Moment hierarchy for the spin-1/2 XXZ model on a bond-depleted triangular lattice, J = (1, 0.2, 0.5), Δ = 1.5

Spins 1/2 with Pauli matrices X, Y, Z sit on an infinite triangular lattice with 1/9 of its bonds removed. Its 2D cell has three sites (A1, A2, B), and A1(1,0) is A1 shifted by (1,0) cells. Each cell's eight bonds form three symmetry classes:
class 1, J₁ = 1: A1–A1(1,0), A2–A2(1,0) (making chains)
class 2, J₂ = 0.2: A1–B, A1–B(1,0), A2–B, A2–B(−1,0) (making one-dimensional strands)
class 3, J₃ = 0.5: A1–A2(0,1), A1–A2(1,1) (making chains)
H = Σ J (XᵢXⱼ + YᵢYⱼ + Δ ZᵢZⱼ) counts each bond once, with Δ = 1.5. Bound the ground-state energy per site, e.

Bounds and proved ranges are rounded outwards (lower ends down, upper ends up). Gaps and percentages come from the printed numbers.

Let t₁, t₂, t₃ be the means of ⟨XX + YY⟩ over each class and z₁, z₂, z₃ those of ⟨ZZ⟩ over each class. Then e = (2/3)t₁ + (4/15)t₂ + (1/3)t₃ + z₁ + 0.4 z₂ + 0.5 z₃. Averaged over spin rotations about z, a bond has ⟨XX⟩ = ⟨YY⟩ = t/2. One bond splits into blocks with ZZ = −1 and 1, with levels −3.5, 0.5, 1.5 in class 1; −0.7, 0.1, 0.3 in class 2; −1.75, 0.25, 0.75 in class 3. Term by term, e ≥ −(2/3) × 3.5 − (4/3) × 0.7 − (2/3) × 1.75 > −4.4334.

Any state bounds e from above. These repeat a unit along the given cell vectors, perhaps with commuting or disjoint gates on top, so that interval arithmetic can evaluate them on the infinite lattice.
optimized unit | repeated by | e ≤
twelve unentangled spins | (2,0) (0,2) | −1.0133
six spins with 16 commuting gates exp(−iθSᶻSᶻ), one a bond, in local axes | (2,0) (1,−1) | −1.3506
one 16-site and eight 1-site clusters | (5,−1) (3,1) | −1.3765
one 16-site and two 1-site clusters joined by four 4-site gates | (5,−1) (1,1) | −1.4113

The matrix ⟨P†Q⟩ over any list of operators is positive semidefinite in every state. A ground state averaged over symmetries keeps its energy, so entries can be equated under translations and 4 point operations, and many vanish or coincide by spin symmetries and time reversal. Optimizing over the remaining entries, or moments, is a semidefinite program, whose dual certificate is verified in interval arithmetic. Lists are centred on A1 and B, with 1 included, and reach is the sum of an operator's sites' distances from the centre, in bonds. For example, with A1, A1(1,0), B, A2(0,1) as sites 0 to 3, the matrix's real part includes
P \ Q | X₀ | X₁ | X₂ | iZ₀Y₂ | iZ₀Y₃
X₀ | 1 | (1/2)t₁ | (1/2)t₂ | (1/2)t₂ | (1/2)t₃
X₁ | (1/2)t₁ | 1 | ⟨X₁X₂⟩ | 0 | 0
X₂ | (1/2)t₂ | ⟨X₁X₂⟩ | 1 | −z₂ | 0
iZ₀Y₂ | (1/2)t₂ | 0 | −z₂ | 1 | ⟨Y₂Y₃⟩
iZ₀Y₃ | (1/2)t₃ | 0 | 0 | ⟨Y₂Y₃⟩ | 1

rung | operators added (how many at each centre) | moments | e ≥ | relative gap to −1.4113 | seconds
1 | X, Y, Z to reach 1 (21+15); H's own bond strings to reach 1 (18+12) | 22 | −1.7415 | 23% | <0.1
2 | X, Y, Z to reach 2 (57+51); H's own bond strings to reach 2 (33+18) | 138 | −1.7403 | 23% | <0.1
3 | other Pauli strings on bonds to reach 2 (66+36) | 212 | −1.6490 | 17% | <0.1
4 | products of spins two steps apart to reach 2 (198+144) | 1047 | −1.6148 | 14% | 0.4
5 | three-spin products to reach 2 (405+162) | 1047 | −1.5888 | 13% | 0.5
6 | X, Y, Z to reach 3 (111+105); H's own bond strings to reach 4 (111+102); other Pauli strings on bonds to reach 4 (222+204) | 4341 | −1.5417 | 9.2% | 15
Three-spin products live on connected triples.

Starting from rung 5's −1.5888, each group of operators is either dropped or extended by one shell, and the extensions' gains were used to choose rung 6:
operators | e ≥ if dropped | next reach (how many) | moments | e ≥ if extended
X, Y, Z | −1.5888 | 3 (111+105) | 2548 | −1.5607
H's own bond strings | −1.5888 | 3 (81+66) | 1625 | −1.5823
other Pauli strings on bonds | −1.5888 | 3 (162+132) | 1743 | −1.5469
products of spins two steps apart | −1.6159 | 3 (414+288) | 2952 | −1.5773
three-spin products | −1.6148 | not run | – | –
Dropping products of spins two steps apart costs most, 0.0271 or 15% of that rung's gap. Of the extensions that were run, that of other Pauli strings on bonds gains most, 0.0419 or 24% of that rung's gap. Adding other Pauli strings on bonds gained 0.0913 at first, but none of that is lost by dropping them now.

Rung 6 raises the −4.4334 found by hand to −1.5417, with a separate certificate that isn't printed. So −1.5417 ≤ e ≤ −1.4113, which is 0.3980 to 0.5284 below the unentangled state's −1.0133. Diagonalizing 12 sites with periods (3,−1) (1,1) gives an uncertified −1.5946, which the lower bound rules out for the infinite lattice. Minimizing and maximizing a mean under rung 5 and e ≤ −1.4113 bounds it too.
symmetry-averaged mean | rung 6, uncertified | best trial state | proved range
t₁ | −1.094 | −0.967 | −1.362 to −0.543
t₂ | −0.164 | −0.057 | −0.538 to 0.294
t₃ | −0.124 | −0.075 | not run
z₁ | −0.659 | −0.698 | not run
z₂ | −0.087 | −0.040 | not run
z₃ | −0.067 | −0.024 | −0.275 to 0.131
XX on A1–A2(1,0) (2 steps) | 0.016 | not run | −0.508 to 0.527
XX on A1–B(−1,0) (2 steps) | 0.001 | not run | −0.316 to 0.408
XX on A1–A1(0,1) (3 steps) | −0.013 | not run | −0.326 to 0.311
XX on A1–A2(−1,0) (3 steps) | 0.007 | not run | not run
XX on A1–A2(−2,0) (4 steps) | −0.003 | not run | not run

At other values of Δ, rung 5 and a state with commuting gates, its repeating unit and angles chosen afresh for each row, give these bounds, beside some of the rung's uncertified means:
Δ | e ≥ | e ≤ | relative gap | z₁ | z₂ | z₃ | XX on A1–A2(1,0)
0 | −0.9583 | −0.8368 | 15% | −0.47 | −0.03 | −0.03 | 0.02
0.5 | −1.1399 | −0.9600 | 19% | −0.54 | −0.07 | −0.06 | 0.02
1 | −1.3520 | −1.1033 | 23% | −0.61 | −0.09 | −0.07 | 0.02
2 | −1.8452 | −1.6264 | 13% | −0.73 | −0.08 | −0.07 | 0.01
2.5 | −2.1168 | −1.9169 | 10% | −0.78 | −0.07 | −0.06 | 0.01
3.5 | −2.6917 | −2.5254 | 6.6% | −0.84 | −0.05 | −0.05 | 0.004